The order of the levels of a one-electron model of Mc²⁵⁺

In the continuum in three dimensions, H = −½∇² + V(r) in atomic units, with V(r) = −(26 + 89/(1 + 5.8(e^(1.4r) − 1)))/r. The parameters are round model values. A level's label starts with its number of radial nodes plus ℓ + 1. In what order do the bound levels come, as 90 spin-½ particles fill them, and how short a proof does each step have?

Bounds are rounded outwards (lower ones down, upper ones up), and each staircase's heights away from the curve that it bounds, sometimes with an extra margin. Gaps between levels come from the printed numbers.

At a fixed energy ε, w = √r times the radial function obeys w″ = Qw in the variable ln r, with Q = (ℓ + ½)² + 2r²(V − ε). By Sturm's theorem its zeros count the sector's levels below ε, and raising Q can only remove zeros. So a staircase above Q can prove that one level is below ε, and a staircase below Q that the next is above. The table lists consecutive levels from a validated integration, leaving out the deepest, with the running number of states. It then gives the gap to the next level, between the middles of their intervals and relative to the lower one's binding energy, a separating ε, and the fewest steps found for the two staircases, with at most 60 each and round radii.

level | E between | states | gap | ε | steps
4p | −124.1 and −124.0 | 36 | 10% | – | none found
4d | −111.6 and −111.5 | 46 | 15% | −99 | 23 + 21
4f | −94.32 and −94.31 | 60 | 39% | −83 | 12 + 15
5s | −58.00 and −57.99 | 62 | 5.6% | – | none found
5p | −54.77 and −54.76 | 68 | 11% | – | none found
5d | −48.74 and −48.73 | 78 | 16% | −45 | 41 + 18
5f | −40.83 and −40.82 | 92 | 21% | −35 | 15 + 9
5g | −32.42 and −32.41 | 110 | 8.2% | – | none found
6s | −29.77 and −29.76 | 112 | 5.4% | – | none found
6p | −28.15 and −28.14 | 118 | – | – | –
In this model the 90 particles leave two places free in 5f.

Two of these pairs of staircases are written out below. On a step of height ±k², let a be k times its length in ln r. Then y = w′/w becomes k(y + k tanh a)/(k + y tanh a) for +k², and k(y − k tan a)/(k + y tan a) for −k². A finite first step starts w at y = k, and the last step adds a zero if it's entered with y < −k. A wall is an infinitely high step, which starts w at zero or ends the count. Each row gives the radius where a step ends, its height (proved in interval arithmetic), a, the new y and the zeros so far. The proof itself uses unrounded a and y.

For 4f < −83, Q = 12.25 − 52r + 166r² − 890r/(29e^(1.4r) − 24), and a staircase above Q must give at least one zero:
r | height | a | y | zeros
0.053 | 12.26 | – | 3.501 | 0
0.079 | 3.44 | 0.7403 | 2.134 | 0
0.1 | 0.8 | 0.2108 | 1.551 | 0
0.12 | −0.8 | 0.1631 | 1.092 | 0
0.14 | −1.96 | 0.2158 | 0.6705 | 0
0.165 | −2.82 | 0.2759 | 0.1753 | 0
0.24 | −3.52 | 0.7030 | −1.311 | 0
0.285 | −2.28 | 0.2595 | −2.224 | 0
0.34 | 0.42 | 0.1144 | −3.530 | 0
0.42 | 6.45 | 0.5367 | −7.178 | 0
0.64 | 34.86 | 2.487 | 6.807 | 1
∞ | wall | – | – | 1

For 5s > −83, Q = 0.25 − 52r + 166r² − 890r/(29e^(1.4r) − 24), and a staircase below Q must give at most four zeros:
r | height | a | y | zeros
0.00064 | 0.1 | – | 0.3162 | 0
0.0015 | −0.1 | 0.2693 | 0.1794 | 0
0.00285 | −0.4 | 0.4059 | −0.08239 | 0
0.0042 | −0.7 | 0.3244 | −0.3762 | 0
0.006 | −1.1 | 0.3741 | −0.9171 | 0
0.0094 | −1.8 | 0.6023 | −3.471 | 0
0.024 | −4.5 | 1.988 | 0.2795 | 1
0.031 | −5.6 | 0.6056 | −1.256 | 1
0.042 | −7.2 | 0.8149 | −8.152 | 1
0.09 | −12.1 | 2.651 | −2.796 | 2
0.34 | −15.9 | 5.300 | 1.555 | 4
0.4 | −11.6 | 0.5535 | −0.4287 | 4
0.48 | −7.3 | 0.4926 | −2.054 | 4
0.57 | 0.5 | 0.1215 | −3.034 | 4
∞ | 11.9 | – | k ≈ 3.450 | 4

For 5f < −35, Q = 12.25 − 52r + 70r² − 890r/(29e^(1.4r) − 24), and a staircase above Q must give at least two zeros:
r | height | a | y | zeros
0.053 | 12.3 | – | 3.507 | 0
0.077 | 3.2 | 0.6682 | 2.122 | 0
0.096 | 0.5 | 0.1559 | 1.524 | 0
0.12 | −1.4 | 0.2640 | 0.8932 | 0
0.14 | −3.3 | 0.2800 | 0.3248 | 0
0.165 | −4.7 | 0.3562 | −0.4564 | 0
0.19 | −6.1 | 0.3484 | −1.451 | 0
0.29 | −7.3 | 1.142 | 41.82 | 1
0.45 | −10.1 | 1.396 | 0.3144 | 1
0.53 | −8.4 | 0.4742 | −1.111 | 1
0.61 | −5.7 | 0.3356 | −2.321 | 1
0.71 | −1 | 0.1518 | −3.836 | 1
0.84 | 7.3 | 0.4543 | −6.786 | 1
1.15 | 36.6 | 1.900 | 13.77 | 2
∞ | wall | – | – | 2

For 5g > −35, Q = 20.25 − 52r + 70r² − 890r/(29e^(1.4r) − 24), and a staircase below Q must give no zeros:
r | height | a | y | zeros
0.14 | 3.29 | – | 1.814 | 0
0.185 | 0.89 | 0.2629 | 1.376 | 0
0.23 | −0.79 | 0.1935 | 0.9222 | 0
0.275 | −1.91 | 0.2470 | 0.4912 | 0
0.49 | −2.76 | 0.9596 | −1.322 | 0
0.57 | −1.41 | 0.1796 | −1.927 | 0
0.67 | 0.79 | 0.1437 | −2.607 | 0
0.82 | 4.92 | 0.4481 | −3.309 | 0
∞ | 13.85 | – | k ≈ 3.722 | 0